Inner projections for two electrons on a sphere around a magnetic monopole, with screened Coulomb repulsion

Two electrons on a sphere that is pierced evenly by six flux quanta have H = ½(π₁² + π₂²) + V, with V = 10/(0.25r + r³) along the chord r, for unit radius. The π are kinetic momenta, every Landau level is kept, and there is no Zeeman term. E is the lowest level with total angular momentum 0, whose states are spatially symmetric.

Bounds are rounded outwards (lower ones down, upper ones up). Gaps come from the printed numbers.

Write the state as f(r) times the free state in the lowest Landau level. On f, H = 3 + K + V, and means ⟨…⟩ have the weight r¹³ on [0, 2]. Here Krᵏ = ¼k(k + 14) rᵏ − k(k + 12) rᵏ⁻², so Kr = −13/r + (15/4)r and Kr² = −28 + 8r². Its levels are 0, 8, 18, … ⟨Krᵏ⟩ = 0 and ⟨r⟩ = 28/15 give ⟨r⁻¹⟩ = 7/13, ⟨r²⟩ = 7/2, ⟨r³⟩ = 112/17, ⟨r⁴⟩ = 112/9, ⟨r⁵⟩ = 448/19, ⟨r⁶⟩ = 224/5 and ⟨r⁷⟩ = 256/3.

Schwarz's inequality gives V ≥ |g⟩⟨g|/⟨g²/V⟩ for any g. Choosing g = (K − ε)f makes this weaker repulsion solvable: it lifts as many of K's levels above ε as the quadratic form G = ⟨fg⟩ + ⟨g²/V⟩ has negative directions. Try f = 1 + (40/13)r, with Kf = −40/r + (150/13)r and 1/V = (0.25r + r³)/10:
⟨f²⟩ = ⟨1 + (80/13)r + (1600/169)r²⟩ = 1 + 448/39 + 5600/169 = 23131/507
⟨f Kf⟩ = ⟨−40/r − 1600/13 + (150/13)r + (6000/169)r²⟩ = −280/13 − 1600/13 + 280/13 + 21000/169 = 200/169
⟨(0.25r + r³)f²⟩ = ⟨(1/4)r + (20/13)r² + (569/169)r³ + (80/13)r⁴ + (1600/169)r⁵⟩ = 7/15 + 70/13 + 63728/2873 + 8960/117 + 716800/3211 = 805327817/2456415
⟨(0.25r + r³)f Kf⟩ = ⟨−10 − (400/13)r − (965/26)r² − (19300/169)r³ + (150/13)r⁴ + (6000/169)r⁵⟩ = 6766195/218348
⟨(0.25r + r³)(Kf)²⟩ = ⟨400/r + (17800/13)r − (150375/169)r³ + (22500/169)r⁵⟩ = 2800/13 + 99680/39 − 16842000/2873 + 10080000/3211 = 7913920/163761.
So G ≈ 6.0160 − 51.821ε + 32.785ε², negative from 0.126 to 1.454. Hence E − 3 ≥ 1.454.

At ε = 1.462, one level must be lifted:
f = 1 + 4.1r − 0.53r²
g = −53.3/r + 13.378 + 9.3808r − 3.46514r²
⟨fg⟩ ≈ ⟨−53.3/r − 205.152 + 92.4796r + 27.9058r² − 19.178898r³ + 1.8365242r⁴⟩ ≈ −67.0537
⟨g²/V⟩ ≈ ⟨71.02225/r − 35.65237 + 263.56344r − 127.10006r² − 82.220087r³ + 60.412372r⁴ − 0.17120784r⁵ − 6.5011571r⁶ + 1.2007195r⁷⟩ ≈ 67.0110.
G ≈ −0.0427 < 0, so E − 3 ≥ 1.462. Bazley's projection on 1, 2, 4, 8 and 16 of K's eigenfunctions gives 1.417, 1.4606, 1.462911, 1.462934243 and 1.462934270.

Building f from the first n of 1, r, r², …, with Rayleigh–Ritz in the same, encloses E − 3. Gaps are relative to V's shift of this level, about 1.46.
n | lower | upper | gap | time
2 | 1.46243 | 1.46303 | 0.041% | 50 ms
3 | 1.4629257 | 1.4629354 | 0.00066% | 10 ms
4 | 1.462934188 | 1.462934277 | 6.1×10⁻⁶% | 10 ms
So, with Bazley's lower bound, 4.462934270 ≤ E ≤ 4.462934277.